Is Seidl's plan optimal for three electrons with a softened Coulomb repulsion?

On a continuous line, the unit cells from x = 0 to 8 have constant densities ρ = A 0.7, B 0.6, C 0.45, D 0.35, E 0.3, F 0.25, G 0.2, H 0.15. Pairs at distance d repel with w = 1/√(d² + 25). V is the least mean repulsion of any plan, a joint distribution of the 3 positions with density ρ.

Bounds on V are rounded outwards (lower ones down, upper ones up), and percentages come from the printed numbers. Numbers after “at least” are rounded down, and those after “within” up, as is the constant κ.

With ∫xρ = 8.75 and ∫x²ρ = 39.40, the mean d² of a pair is at most (39.40 − 76.56/3) ≈ 13.9, which would need a fixed centre of mass. As w is falling and convex in d², V ≥ 0.481.

The running totals of ρ are 0.7, 1.3, 1.75, 2.1, 2.4, 2.65, 2.85, 3. Seidl's plan puts particles where they reach t, t + 1 and t + 2, for t uniform in (0, 1), moving linearly through
t | positions | repulsion, at the unrounded positions
0 | 0, 1.5, 3.71 | 0.535
0.1 | 0.14, 1.67, 4 | 0.531
0.3 | 0.43, 2, 4.67 | 0.520
0.4 | 0.57, 2.22, 5 | 0.514
0.65 | 0.93, 2.78, 6 | 0.496
0.7 | 1, 2.89, 6.25 | 0.491
0.75 | 1.08, 3, 6.5 | 0.486
0.85 | 1.25, 3.29, 7 | 0.477
1 | 1.5, 3.71, 8 | 0.457
Integrating over t gives V ≤ 0.5036915. The plan would be optimal if w were convex in d, but w is concave below d ≈ 3.54. The tangent at d = 6.37 stays under w down to 0, and using it on that stretch makes w convex and gives V ≥ 0.4842827. The two differ because neighbours come within 1.50.

A plan on cell centres becomes a continuous one, with the same distances, when all particles slide together across their cells. This one gives V ≤ 0.5010:
probability | cells | d | repulsion, rounded
0.15 | ACE | 2, 4, 2 | 0.1857 + 0.1562 + 0.1857 = 0.5276
0.25 | ACF | 2, 5, 3 | 0.1857 + 0.1414 + 0.1715 = 0.4986
0.05 | ACG | 2, 6, 4 | 0.1857 + 0.1280 + 0.1562 = 0.4699
0.1 | ADD | 3, 3, 0 | 0.1715 + 0.1715 + 0.2000 = 0.5430
0.15 | ADE | 3, 4, 1 | 0.1715 + 0.1562 + 0.1961 = 0.5238
0.15 | BBG | 0, 5, 5 | 0.2000 + 0.1414 + 0.1414 = 0.4828
0.15 | BBH | 0, 6, 6 | 0.2000 + 0.1280 + 0.1280 = 0.4560

For a lower bound, take any plan and round each coordinate up or down at random, independently and without bias, to a mesh of spacing h. That adds a variance of h²/6 on average, so if w″ ≤ κ the repulsion rises by at most κh²/6 for each pair, or κh²/2 in all. Here w″ peaks at d² = 37.5, and κ = 0.00162 suffices. Whatever the plan, each cell's weight goes equally to its ends, giving node occupations m. So for any potential u on the nodes, the rounded plan costs at least the mesh bound, Σmu + min(repulsion − Σu), minimized over all their configurations. For h = 1, with an optimal u rounded:
x = 0, 1, 2, 3, 4, 5, 6, 7, 8: m = 0.35, 0.65, 0.525, 0.4, 0.325, 0.275, 0.225, 0.175, 0.075; u = 0.0766, 0.1056, 0.117, 0.1208, 0.1094, 0.0842, 0.0541, 0.026, 0
Rounded down, Σmu is 0.28062 and the minimum is 0.21694, with particles at 0, 4 and 4.

Finer meshes, with upper bounds from sliding plans across cells of side h (the best of which stands for V in gap/V), give
h | nodes | mesh bound | κh²/2, rounded up | V ≥ | V ≤ | gap/V | time
1 | 9 | 0.4975 | 0.0009 | 0.4966 | 0.5010 | 0.88% | 0.01 s
1/2 | 17 | 0.49884 | 0.00021 | 0.49863 | 0.49973 | 0.22% | <0.01 s
1/4 | 33 | 0.499218 | 0.000051 | 0.499167 | 0.499436 | 0.054% | 0.01 s
1/8 | 65 | 0.499302 | 0.000013 | 0.499289 | 0.499358 | 0.014% | 0.04 s
1/16 | 129 | 0.4993237 | 0.0000032 | 0.4993205 | 0.4993373 | 0.0034% | 0.2 s
1/32 | 257 | 0.4993290 | 0.0000008 | 0.4993282 | 0.4993325 | 0.00086% | 1 s

In the finest mesh plan, particles can coincide, and the centre of mass has variance 0.13, against 0.57 in Seidl's. A particle's mean distance to its nearest neighbour, by its cell, is (uncertified)
cell | A | B | C | D | E | F | G | H
Seidl's plan | 1.65 | 1.79 | 1.75 | 2.12 | 2.57 | 3.00 | 3.48 | 4.00
mesh plan | 2.30 | 0.51 | 1.66 | 0.61 | 1.48 | 3.23 | 4.82 | 5.37

The best of these bounds are 0.4993282 ≤ V ≤ 0.4993325, so Seidl's plan is too high by at least 0.87%. Changing the range in w = 1/√(d² + s), and taking the better of the mesh h = 1/16 and the bounds from Seidl's plan:
s | V ≥ | V ≤ | Seidl's plan | which is
2.25 | 0.93556 | 0.93567 | 0.93567 | within 0.012%, but not proved optimal
9 | 0.69821 | 0.69827 | 0.70041 | too high by at least 0.30%
64 | 0.34346 | 0.34347 | 0.34576 | too high by at least 0.66%
225 | 0.19436 | 0.19437 | 0.19493 | too high by at least 0.28%